The mixture A₂₀B₂ in a three-dimensional trap, with Gaussian forces

20 bosons A of mass 3 and two bosons B of mass 2 move in ℝ³, each with p²/2m + ½mx² (ħ = ω = 1). A pair at distance r has V = −0.2 exp(−r²) for AA, V = −0.4 exp(−r²) for AB and V = −0.4 exp(−r²) for BB. E is the ground-state energy.

Bounds, including those on the pairs' levels, are rounded outwards (lower ones down, upper ones up). The gap and percentages come from the printed numbers.

The total mass is 60 + 4 = 64. Post's identity makes H − 3/2 a sum of pair terms ½wp² + ½kr² + V, with k = mm′/64 and w = (m + m′)²/(64mm′). Bazley's projection certifies their levels.
pair | number | k | w | √(wk) | first order | level ≥
AA | 190 | 9/64 | 1/16 | 0.09375 | 0.1406 − 0.0930 | 0.0365
AB | 40 | 3/32 | 25/384 | 0.07813 | 0.1172 − 0.1611 | −0.0928
BB | 1 | 1/16 | 1/16 | 0.06250 | 0.0938 − 0.1414 | −0.1071
So E ≥ 1.5 + 190 × 0.0365 − 40 × 0.0928 − 0.1071 = 4.6159.

The internal kinetic energy of A₂₀ and B₂ can be reshared, since any normalized mix of pᵢ − P/N, pⱼ − P′/N′ and two species' relative momentum is conjugate to r, with P and P′ their total momenta. A share s from N bosons of total mass M gives like pairs w = 4s/M, and n unlike pairs √w = Σ√(s(N − 1)²/Mn) + √((M + M′)²/64MM′n). A gives 0.88 (was 15/16) to AA and 0.12 (was 1/16) to AB; B gives 0.92 (was 15/16) to AB and 0.08 (was 1/16) to BB (0.33 s to optimize).
pair | w, rounded down | √(wk) | first order | level ≥
AA | 0.88 × 1/15 ≥ 0.058666 | 0.09083 | 0.1362 − 0.0947 | 0.0301
AB | [√(0.12 × 361/2400) + √(0.92 × 1/160) + √(1/150)]² ≥ 0.085163 | 0.08935 | 0.1340 − 0.1465 | −0.0573
BB | 0.08 × 1 ≥ 0.080000 | 0.07071 | 0.1061 − 0.1285 | −0.0768
Now E ≥ 1.5 + 190 × 0.0301 − 40 × 0.0573 − 0.0768 = 4.8502.

From above take exp(−½Σar²), with a = 0.207 for AA, 0.195 for AB and 0.153 for BB. A pair has ⟨r²⟩ = (3/2)R and ⟨exp(−r²)⟩ = (1 + R)^(−3/2), where R is its resistance in a network of conductances a. Modes within A have stiffness 20 × 0.207 + 2 × 0.195 = 4.53 and within B have stiffness 20 × 0.195 + 2 × 0.153 = 4.206. Energies are rounded up.
pair | R | (3/4)a(1/m + 1/m′) | (3/4)kR | ⟨V⟩ | all such pairs
AA | 2/4.53 ≈ 0.4415011 | 0.103500 | 0.046565 | −0.115559 | 6.556140
AB | (19/20)/4.53 + (1/2)/4.206 + 1/7.800 ≈ 0.456796 | 0.121875 | 0.032119 | −0.227489 | −2.939800
BB | 2/4.206 ≈ 0.47551 | 0.114750 | 0.022290 | −0.223175 | −0.086135
With the centre of mass, E ≤ 5.0303.

So 4.8502 ≤ E ≤ 5.0303. The gap 0.1801 is 0.58% of the trial state's Σ|⟨V⟩| = 31.3, and resharing closed 57% of Post's. Gaussians of the unrounded widths overshoot the reshared levels by totals of 0.1073 for AA, 0.0703 for AB and 0.0021 for BB, leaving 0.0004 for the trial state's extra kinetic energy and rounding. Without the trap this state has internal energy −6.624 or less, so some of the atoms bind by themselves.

Changing only AB gives:
V for AB | A's share to AB | Post | reshared | upper
0.4 exp(−r²) | 0.013 | 17.271 | 17.740 | 18.722
−0.2 exp(−r²) | 0.071 | 9.243 | 9.252 | 9.407
−0.8 exp(−r²) | 0.206 | −6.113 | −4.758 | −4.545